Gap of a frustration-free condensate with 4 modes

N bosons with annihilators a, b, c, d have the Hamiltonian H/N, where H = B₁†B₁ + 3B₂†B₂ + 3B₃†B₃ + 3B₄†B₄ + B₅†B₅ + B₆†B₆ and
B₁ = 4a² − b²
B₂ = 2ac − bc
B₃ = ad − bc
B₄ = 2bc − bd
B₅ = 4c² − d²
B₆ = 2cd − d²
Bound the least nonzero level Δ as N → ∞.

All bounds are rounded outwards (lower ones down, upper ones up). The percentage width comes from the printed bounds.

H is a sum of positive terms hᵢⱼ, one for each pair of particles. On monomials in the creation operators it acts by differentiation, and is an integer matrix. It conserves n(c) + n(d). Two particles: H = [[32,−8], [−8,2]] on a²,b²; H = [[12,0,−6,0], [0,3,−3,0], [−6,−3,18,−6], [0,0,−6,3]] on ac,ad,bc,bd; H = [[32,0,−8], [0,4,−4], [−8,−2,4]] on c²,cd,d²; and H = 0 on any other pair. So a pair term has norm at most 34.143.

Upper bounds. A condensate φ on which every B vanishes has zero energy. Move one boson to an eigenvector of the weighted sum of ∇B∇Bᵀ/|φ|². That state is an eigenstate of H/N up to an error of order 1/√N, so each nonzero eigenvalue x is at least Δ. A search for condensates with low x gave these examples. By amplitudes a:b:c:d,
1:−2:0:0 has [[64,32,0,0], [32,16,0,0], [0,0,108,−18], [0,0,−18,15]]/5, x(x − 16)(25x² − 615x + 1296) = 0, so Δ ≤ 2.3276.
0:0:1:2 has [[24,−12,0,0], [−12,6,0,0], [0,0,80,−40], [0,0,−40,20]]/5, x²(x − 6)(x − 20) = 0, so Δ ≤ 6.
1:2:6:12 has [[928,−464,−72,36], [−464,232,36,−18], [−72,36,2940,−1470], [36,−18,−1470,735]]/185, x²(1369x² − 35779x + 170196) = 0, so Δ ≤ 6.253.
1:2:1:2 has [[88,−44,−12,6], [−44,22,6,−3], [−12,6,140,−70], [6,−3,−70,35]]/10, x²(4x² − 114x + 761) = 0, so Δ ≤ (57 − √205)/4 ≤ 10.68.
1:2:2:4 has [[160,−80,−24,12], [−80,40,12,−6], [−24,12,380,−190], [12,−6,−190,95]]/25, x²(25x² − 675x + 3764) = 0, so Δ ≤ 7.871.

Lower bounds. H² sums products of pair terms that coincide (≥ 0), share one particle (T) or are disjoint (R ≥ 0). If T + tR ≥ κH for n particles and some fixed t, averaging over the n-subsets of N particles gives T + tR(n − 3)/(N − 3) ≥ κH(N − 2)/(n − 2). For large N the left side is at most H², so Δ ≥ κ/(n − 2). For n = 3, κ is the least generalized eigenvalue away from the zero mode. On the classes of connected states on which H acts:
a³,ab²: H = [[96,−8], [−24,2]], T = [[6144,−512], [−1536,128]], κ = 64
a²b,b³: H = [[32,−24], [−8,6]], T = [[128,−96], [−32,24]], κ = 4
a²c,a²d,abc,abd,b²c,b²d: H = [[56,0,−6,0,−8,0], [0,38,−3,0,0,−8], [−12,−6,30,−6,−12,0], [0,0,−6,6,−6,0], [−8,0,−6,−3,38,−12], [0,−8,0,0,−12,8]], T = [[1824,0,−288,24,−408,96], [0,402,−141,0,132,−96], [−576,−282,513,−72,−324,120], [48,0,−72,27,−66,36], [−408,132,−162,−33,864,−300], [96,−96,60,18,−300,114]], κ = −0.4534
ac²,acd,ad²,bc²,bcd,bd²: H = [[56,0,−8,−12,0,0], [0,19,−4,−6,−6,0], [−8,−2,10,0,−3,0], [−12,−3,0,68,−6,−8], [0,−6,−6,−12,25,−16], [0,0,0,−8,−8,10]], T = [[1896,18,−240,−1128,60,96], [36,201,−84,−324,−54,72], [−240,−42,66,144,−30,12], [−1128,−162,144,3024,−366,−240], [120,−54,−60,−732,405,−180], [96,36,12,−240,−90,114]], κ = 0.4427
c³,c²d,cd²,d³: H = [[96,0,−8,0], [0,40,−4,−24], [−24,−4,12,−12], [0,−8,−4,12]], T = [[6144,0,−576,96], [0,672,−112,−336], [−1728,−112,264,−96], [96,−112,−32,120]], 3κ³ − 270κ² + 5400κ − 28000 = 0, κ = 8.342
That proves nothing.
For n = 4, t = 1, κ is the least generalized eigenvalue away from the zero mode. On the classes of connected states on which H acts:
a⁴,a²b²,b⁴: H = [[192,−8,0], [−48,34,−48], [0,−8,12]], T + R = [[30720,−1536,384], [−9216,768,−576], [384,−96,120]], κ² − 170κ + 1536 = 0, κ = 85 − √5689
a³b,ab³: H = [[96,−24], [−24,6]], T + R = [[6528,−1632], [−1632,408]], κ = 68
the 8 states connected to a³c: κ = 1.123
the 9 states connected to a²c²: κ = 2.840
the 8 states connected to ac³: κ = 4.118
c⁴,c³d,c²d²,cd³,d⁴: H = [[192,0,−8,0,0], [0,108,−4,−24,0], [−48,−6,52,−12,−48], [0,−24,−8,24,−24], [0,0,−8,−6,24]], T + R = [[30720,0,−1664,96,384], [0,8928,−480,−2256,768], [−9984,−720,2320,−432,−1632], [384,−2256,−288,1056,−576], [384,192,−272,−144,576]], κ = 21.02
So Δ ≥ 0.561.

Lower bounds on Δ as n grows. Knabe's version uses only the n-particle gap ε and the pair term's norm, and the other columns are κ/(n − 2):
n | largest matrix | gap ε of H ≥ | Knabe (ε − 34.143)/(n − 2) | t = 0 | t = 1 | t = 100 | seconds
3 | 6 | 5.114 | none | fails (≈ −0.45) | fails (≈ −0.45) | fails (≈ −0.45) | 0.03
4 | 9 | 7.099 | none | 0.317 | 0.561 | 1.55 | 0.05
5 | 12 | 9.225 | none | 0.737 | 1.13 | 2.08 | 0.06
7 | 20 | 13.74 | none | 1.20 | 1.70 | 2.291 | 0.1
10 | 36 | 20.71 | none | 1.58 | 1.99 | 2.3182 | 0.1
15 | 72 | 32.37 | none | 1.90 | 2.13 | 2.3226 | 0.3
25 | 182 | 55.66 | 0.935 | 2.13 | 2.22 | 2.3249 | 2

So 2.3249 ≤ Δ ≤ 2.3276, a width of 0.12% of the upper bound. A worst state (uncertified) at n = 25, t = 100 has mean composition 19:77:<1:4%, against 20:80:0:0% for the best condensate above.